Excited levels of a Coulomb-plus-square-root potential for bottom–charm mesons, bounded by tangent power laws

In the continuum in three dimensions, H = −0.4∇² + V(r), in GeV and GeV⁻¹, for a reduced mass of 1.25, with V(r) = −0.35/r + 0.7√r. A level (n,ℓ) has n radial nodes and angular momentum ℓ. Bound (0,5), (1,4), (3,1), (0,6), (4,0), (6,0), (2,8), (0,12) and (0,20), with errors relative to each level's kinetic energy.

Bounds are rounded outwards (lower ones down, upper ones up). Errors and gaps come from the printed numbers.

Here V′ = 0.35/r² + 0.35/√r is positive, and V″ = −0.7/r³ − 0.175/r^(3/2). If V is a convex function of h(r), each tangent c + a h lies below V and bounds every level from below, by min–max. Concavity gives upper bounds. Any contact radius t is valid. The tables round the best t, and give the tangent's a and c, the level in the potential a h, and the bound that results. Errors are measured from the middle of the node count's intervals, in the last table.

For h = −1/r, rV″ + 2V′ = 0.525/√r is positive, so V is convex in h. Then a = 0.35(1 + t^(3/2)) and c = 1.05√t. The Coulomb levels give E ≥ c − 0.625a²/N², with N = n + ℓ + 1. This is best where t³V′ = 0.35(t + t^(5/2)) equals 0.8N².
level | N | t | a | c | level of a h | lower | error
(0,5) | 6 | 5.7 | 5.113 | 2.5068 | −0.4539 | 2.052 | 9.1%
(1,4) | 6 | 5.7 | 5.113 | 2.5068 | −0.4539 | 2.052 | 26%
(3,1) | 5 | 4.9 | 4.1463 | 2.3243 | −0.4298 | 1.894 | 64%
(0,6) | 7 | 6.4 | 6.017 | 2.6563 | −0.4618 | 2.194 | 7.9%
(4,0) | 5 | 4.9 | 4.1463 | 2.3243 | −0.4298 | 1.894 | 78%
(6,0) | 7 | 6.4 | 6.017 | 2.6563 | −0.4618 | 2.194 | 82%
(2,8) | 11 | 9.3 | 10.2764 | 3.2021 | −0.5455 | 2.656 | 24%
(0,12) | 13 | 10.7 | 12.600215 | 3.4346 | −0.5872 | 2.847 | 4.4%
(0,20) | 21 | 15.8 | 22.3313 | 4.1737 | −0.7068 | 3.466 | 2.8%

For h = r², rV″ − V′ = −1.05/r² − 0.525/√r is negative, so V is concave in h. Then a = 0.175(1/t³ + 1/t^(3/2)) and c = 0.525(√t − 1/t). The oscillator gives E ≤ c + M√(0.4a), with M = 4n + 2ℓ + 3. This is best where t³V′ = 0.35(t + t^(5/2)) equals 0.2M².
level | M | t | a | c | level of a h | upper | error
(0,5) | 13 | 6.1 | 0.012387 | 1.2106 | 0.9151 | 2.126 | 7.1%
(1,4) | 15 | 6.8 | 0.010426 | 1.2918 | 0.9687 | 2.261 | 18%
(3,1) | 17 | 7.6 | 0.0087512 | 1.37825 | 1.00580 | 2.385 | 37%
(0,6) | 15 | 6.8 | 0.010426 | 1.2918 | 0.9687 | 2.261 | 6.1%
(4,0) | 19 | 8.3 | 0.0076245 | 1.4493 | 1.0493 | 2.499 | 41%
(6,0) | 27 | 11 | 0.0049283 | 1.6935 | 1.1988 | 2.893 | 40%
(2,8) | 27 | 11 | 0.0049283 | 1.6935 | 1.1988 | 2.893 | 16%
(0,12) | 27 | 11 | 0.0049283 | 1.6935 | 1.1988 | 2.893 | 3.3%
(0,20) | 43 | 16.1 | 0.0027509 | 2.0739 | 1.4264 | 3.501 | 2.1%

For h = √r, rV″ + V′/2 = −0.525/r² is negative, so V is concave in h. Then a = 0.7/t^(3/2) + 0.7 and c = −1.05/t. By scaling, E ≤ c + 0.4ε(2.5a)^(4/5), where ε is a node-count bound for −∇² + √r.
level | ε | t | a | c | level of a h | upper | error
(0,5) | 3.4425 | 5.9 | 0.748845 | −0.17797 | 2.27405 | 2.0961 | 0.54%
(1,4) | 3.5728 | 6.4 | 0.7432343 | −0.164063 | 2.345964 | 2.1820 | 1.5%
(3,1) | 3.6474 | 6.7 | 0.74036 | −0.1567 | 2.3875 | 2.231 | 5.0%
(0,6) | 3.6516 | 6.7 | 0.740363 | −0.15672 | 2.39029 | 2.2336 | 0.39%
(4,0) | 3.7934 | 7.2 | 0.73623 | −0.1458 | 2.4720 | 2.327 | 7.3%
(6,0) | 4.3647 | 9.6 | 0.72353 | −0.1094 | 2.8050 | 2.696 | 5.4%
(2,8) | 4.5308 | 10.4 | 0.720871 | −0.10096 | 2.90317 | 2.8023 | 0.69%
(0,12) | 4.6426 | 10.9 | 0.7194517 | −0.096330 | 2.970124 | 2.87380 | 0.11%
(0,20) | 5.6054 | 16 | 0.7109375 | −0.065625 | 3.552088 | 3.48647 | 0.040%

A validated node count gives the true levels. They are shown with the gap between the best bounds above, the uncertified kinetic energy and mean radius, and the local power 1 + rV″/V′ there:
level | E between | envelope gap | ⟨T⟩ | ⟨r⟩ | power
(0,5) | 2.09364 and 2.09365 | 9.7% | 0.456 | 5.97 | 0.40
(1,4) | 2.17481 and 2.17482 | 28% | 0.472 | 6.57 | 0.42
(3,1) | 2.2067 and 2.2068 | 69% | 0.488 | 7.01 | 0.42
(0,6) | 2.23173 and 2.23174 | 8.3% | 0.479 | 6.74 | 0.42
(4,0) | 2.2896 and 2.2897 | 85% | 0.510 | 7.59 | 0.43
(6,0) | 2.6650 and 2.6651 | 87% | 0.574 | 10.2 | 0.46
(2,8) | 2.79826 and 2.79827 | 25% | 0.582 | 10.7 | 0.46
(0,12) | 2.873159 and 2.873160 | 4.5% | 0.594 | 11.0 | 0.46
(0,20) | 3.486184 and 3.486185 | 2.9% | 0.711 | 16.0 | 0.48

Of the eight steps between these levels in order of energy, the envelopes prove (2,8) < (0,12) and (0,12) < (0,20). Convexity in −1/r itself (Baumgartner–Grosse–Martin) puts (1,4) above (0,5) and (4,0) above (3,1), in fact by 0.081 and 0.083. Concavity in r² puts (1,4) below (0,6), in fact by 0.057.